The Neumann gap of a polyomino of 21 squares

· · · · A · · · ·
· B · C D E F G H
I J K L · M N O ·
P Q R S · · · · ·
T · · U · · · · ·

With ∂ψ/∂n = 0 on the boundary of these 21 unit squares, the continuum −∇² has λ₁ = 0. Bound λ₂. Where does the comparison with a graph lose?

Bounds are rounded outwards (lower ones down, upper ones up). Widths come from the printed bounds.

Let m be the mean of ψ on a square. Over adjacent pairs, Σ(m − m′)² ≤ ∫|∇ψ|², and the variance within the squares is at most ∫|∇ψ|²/π². Adding the variances between and within them gives 1/λ₂ ≤ 1/a + 1/π², where a is the gap of the squares' graph Laplacian.

Dropping MN, NO, PQ, QR and RS leaves a tree. Join every pair of squares by its path. By Cauchy–Schwarz, 21/a is at most the largest total length of the paths through one link.

link | smaller side | sizes | each side's summed distances to it | total length
CL | ACDEFGHMNO | 10, 11 | 29, 26 | 10×11 + 11×29 + 10×26 = 689
CD | ADEFGHMNO | 9, 12 | 20, 37 | 9×12 + 12×20 + 9×37 = 681
KL | BIJKPQRT | 8, 13 | 15, 42 | 8×13 + 13×15 + 8×42 = 635
DE | EFGHMNO | 7, 14 | 12, 50 | 7×14 + 14×12 + 7×50 = 616
JK | BIJPQT | 6, 15 | 8, 56 | 6×15 + 15×8 + 6×56 = 546
EF | FGHNO | 5, 16 | 6, 65 | 5×16 + 16×6 + 5×65 = 501
FG | GHO | 3, 18 | 2, 82 | 3×18 + 18×2 + 3×82 = 336
IJ | IPT | 3, 18 | 3, 73 | 3×18 + 18×3 + 3×73 = 327
IP | PT | 2, 19 | 1, 91 | 2×19 + 19×1 + 2×91 = 239
LS | SU | 2, 19 | 1, 62 | 2×19 + 19×1 + 2×62 = 181
PT | T | 1, 20 | 0, 110 | 20 + 110 = 130
GH | H | 1, 20 | 0, 101 | 20 + 101 = 121
GO | O | 1, 20 | 0, 101 | 20 + 101 = 121
FN | N | 1, 20 | 0, 86 | 20 + 86 = 106
SU | U | 1, 20 | 0, 81 | 20 + 81 = 101
BJ | B | 1, 20 | 0, 78 | 20 + 78 = 98
JQ | Q | 1, 20 | 0, 78 | 20 + 78 = 98
EM | M | 1, 20 | 0, 75 | 20 + 75 = 95
KR | R | 1, 20 | 0, 69 | 20 + 69 = 89
AD | A | 1, 20 | 0, 68 | 20 + 68 = 88

So a ≥ 21/689 and λ₂ ≥ 0.0303. The full Laplacian has the diagonal (1, 1, 2, 3, 3, 3, 3, 1, 2, 4, 3, 3, 2, 3, 2, 3, 3, 3, 3, 1, 1). With 0.0523 taken off it, the pivots are 0.948, 0.948, 1.95, 1.38, 2.22, 2.50, 2.55, 0.555, 1.95, 2.38, 2.53, 1.77, 1.37, 1.32, −0.190, 2.30, 1.76, 1.61, 1.64, 0.148, 0.0030. Only O's is negative, so a > 0.0523 and λ₂ ≥ 0.0520. From above, try a bilinear ψ with these corner values:

  ·   ·   ·   ·   8   7   ·   ·   ·   ·
  · −16 −16  −1   4   9  17  21  23  24
−17 −16 −14  −6   0  13  18  21  23  24
−17 −16 −14 −10  −9  17  18  21  22   ·
−18 −17 −14 −12 −12   ·   ·   ·   ·   ·
−18 −18   · −12 −12   ·   ·   ·   ·   ·

Summed from A to U, ∫|∇ψ|² = (66 + 16 + 304 + 550 + 300 + 76 + 24 + 6 + 6 + 24 + 256 + 352 + 94 + 54 + 16 + 12 + 40 + 64 + 40 + 4 + 0)/6 = 384, ∫ψ² = (1788 + 8656 + 172 + 1780 + 7458 + 13378 + 17436 + 19884 + 9804 + 8112 + 4480 + 1576 + 9844 + 13716 + 17038 + 10410 + 8392 + 5656 + 4180 + 11344 + 5184)/36 = 5008 and ∫ψ = 0. Without its mean, ψ gives λ₂ ≤ 0.0767. On triangles of diameter h, Crouzeix–Raviart elements with Liu's correction, and conforming linear ones, give these lower and upper bounds:

h | edges | lower | upper | width/upper | time
1 | 143 | 0.0587 | 0.0785 | 25% | 10 ms
1/2 | 538 | 0.0638 | 0.0719 | 11% | 20 ms
1/4 | 2084 | 0.0661 | 0.0693 | 4.6% | 40 ms
1/8 | 8200 | 0.0670 | 0.0683 | 1.9% | 0.3 s (also bounding λ₃ to λ₆)

Test each step on an accurate normalized trial state, of energy 0.06766 (uncertified). Its Σ(m − m′)² is 0.0533, which is 79% of that energy. Its means carry 99.5% of the norm, and their Rayleigh quotient on the graph is 0.0536, against a ≈ 0.0524. The largest jumps in m are 0.11 at DE, 0.11 at CD, 0.093 at CL and 0.065 at KL.